The order of the low levels of FO¹⁵⁺ at R = 1 bohr

Two electrons move in the continuum around fixed nuclei: F and O are a distance R apart, where R = 1. In atomic units Ĥ = h₁ + h₂ + 1/r₁₂, with h = −∇²/2 − 9/r_F − 8/r_O. Energies omit the nuclear repulsion, 72/1 = 72. The point group is C∞v, of whose rotations about the z axis only multiples of 45° are used to sort the states. Levels are numbered 1¹Σ⁺, 2¹Σ⁺, … in each sector. How much of their order can be proved?

Bounds are rounded outwards (lower ones down, upper ones up). Gaps come from the printed numbers.

The states of h below −9.6 are counted by the eigenvalues above 1 of its Birman–Schwinger kernel. Expanding that in 1300 Sturmians, with a bound on the rest, shows that eigenvalue number 18 is at most 0.957, so there are only 17: 7×σ + 4×π + δ. Gaussian orbitals |i⟩ approximate those, and 4×σ + 2×π more allow for correlation. Bounds on their residuals prove h ≥ Σ eᵢ|i⟩⟨i| − 9.6(1 − P), where P projects on all 25. These are the main ones used below, with their radius about the centre of charge, their mean inverse distance from each kind of centre (which shows where they sit) and their e:

orbital | √⟨r²⟩ | ⟨1/r_F⟩ | ⟨1/r_O⟩ | e
1σ | 0.503 | 8.99 | 1.01 | −48.532
2σ | 0.563 | 1.01 | 7.97 | −41.054
3σ | 0.480 | 2.16 | 1.93 | −21.191
1π | 0.664 | 1.97 | 1.32 | −18.374
4σ | 0.92 | 2.33 | 0.82 | −16.213
2π | 0.77 | 1.46 | 1.84 | −15.581
5σ | 1.0 | 0.86 | 2.11 | −14.637

Without repulsion a configuration has its bare energy, the sum of its e. A state with an electron outside P is only known to lie above −48.532 − 9.6 = −58.132, a ceiling on every bound from these orbitals. Bazley's projection restores part of the repulsion: by Cauchy–Schwarz, 1/r₁₂ is at least the operator that is (Q r₁₂ Q)⁻¹ on a set Q of configurations and 0 elsewhere, so that replacement lowers every level. Here Q holds all 625 products, and the true Ĥ in the same space gives upper bounds (14 s). Each gap is relative to the level's distance below the one-electron ion at −48.524.

level | leading configuration (uncertified) | its bare energy | lower | upper | gap
1¹Σ⁺ | (1σ)² over 99% | −48.532 − 48.532 = −97.064 | −92.220 | −91.574 | 1.5%
1³Σ⁺ | 1σ 2σ over 99% | −48.532 − 41.054 = −89.586 | −88.571 | −88.555 | 0.040%
2¹Σ⁺ | 1σ 2σ over 99% | −48.532 − 41.054 = −89.586 | −88.566 | −88.549 | 0.042%
3¹Σ⁺ | (2σ)² over 99% | −41.054 − 41.054 = −82.108 | −77.783 | −77.256 | 1.8%
2³Σ⁺ | 1σ 3σ over 99% | −48.532 − 21.191 = −69.723 | −67.971 | −67.923 | 0.25%
4¹Σ⁺ | 1σ 3σ 99% | −48.532 − 21.191 = −69.723 | −67.773 | −67.646 | 0.66%
1³Π | 1σ 1π 95% | −48.532 − 18.374 = −66.906 | −65.265 | −65.214 | 0.31%
1¹Π | 1σ 1π 93% | −48.532 − 18.374 = −66.906 | −65.174 | −65.088 | 0.52%
3³Σ⁺ | 1σ 4σ 90% | −48.532 − 16.213 = −64.745 | −63.012 | −62.940 | 0.50%
5¹Σ⁺ | 1σ 4σ 68% | −48.532 − 16.213 = −64.745 | −62.852 | −62.719 | 0.94%
2³Π | 1σ 2π 95% | −48.532 − 15.581 = −64.113 | −62.746 | −62.669 | 0.54%
2¹Π | 1σ 2π 92% | −48.532 − 15.581 = −64.113 | −62.638 | −62.498 | 1.0%
4³Σ⁺ | 1σ 5σ 90% | −48.532 − 14.637 = −63.169 | −62.309 | −62.272 | 0.27%

The same calculation puts every other level at −62.243 or above, so exactly 5·1 + 2·2 + 4·3 + 2·6 = 33 states lie lower, counting each level's spin and spatial degeneracy. The proved order is 1¹Σ⁺ < {1³Σ⁺, 2¹Σ⁺} < 3¹Σ⁺ < 2³Σ⁺ < 4¹Σ⁺ < 1³Π < 1¹Π < 3³Σ⁺ < {5¹Σ⁺, 2³Π} < 2¹Π < 4³Σ⁺, with overlapping enclosures in braces.

Separate Temple–Lehmann bounds with correlated Gaussians narrow 1¹Σ⁺ to [−91.594646, −91.594149], 1³Σ⁺ to [−88.556115, −88.555934] and 1³Π to [−65.22836, −65.21912].

Where one configuration makes up at least half of both a triplet and a singlet of the same symmetry, the best of these enclosures test Hund's rule. The means are those of the pure configuration in each spin:

configuration | levels | ⟨r₁₂⟩ | ⟨1/r₁₂⟩ | singlet − triplet | lower level
1σ 2σ | 1³Σ⁺, 2¹Σ⁺ | 1.01, 1.01 | 1.02, 1.02 | [−0.010066, 0.007115] | undecided
1σ 3σ | 2³Σ⁺, 4¹Σ⁺ | 0.647, 0.626 | 1.83, 2.15 | [0.150, 0.325] | triplet
1σ 1π | 1³Π, 1¹Π | 0.684, 0.661 | 1.81, 2.04 | [0.04512, 0.14036] | triplet
1σ 4σ | 3³Σ⁺, 5¹Σ⁺ | 0.642, 0.623 | 1.89, 2.26 | [0.088, 0.293] | triplet
1σ 2π | 2³Π, 2¹Π | 0.935, 0.924 | 1.36, 1.50 | [0.031, 0.248] | triplet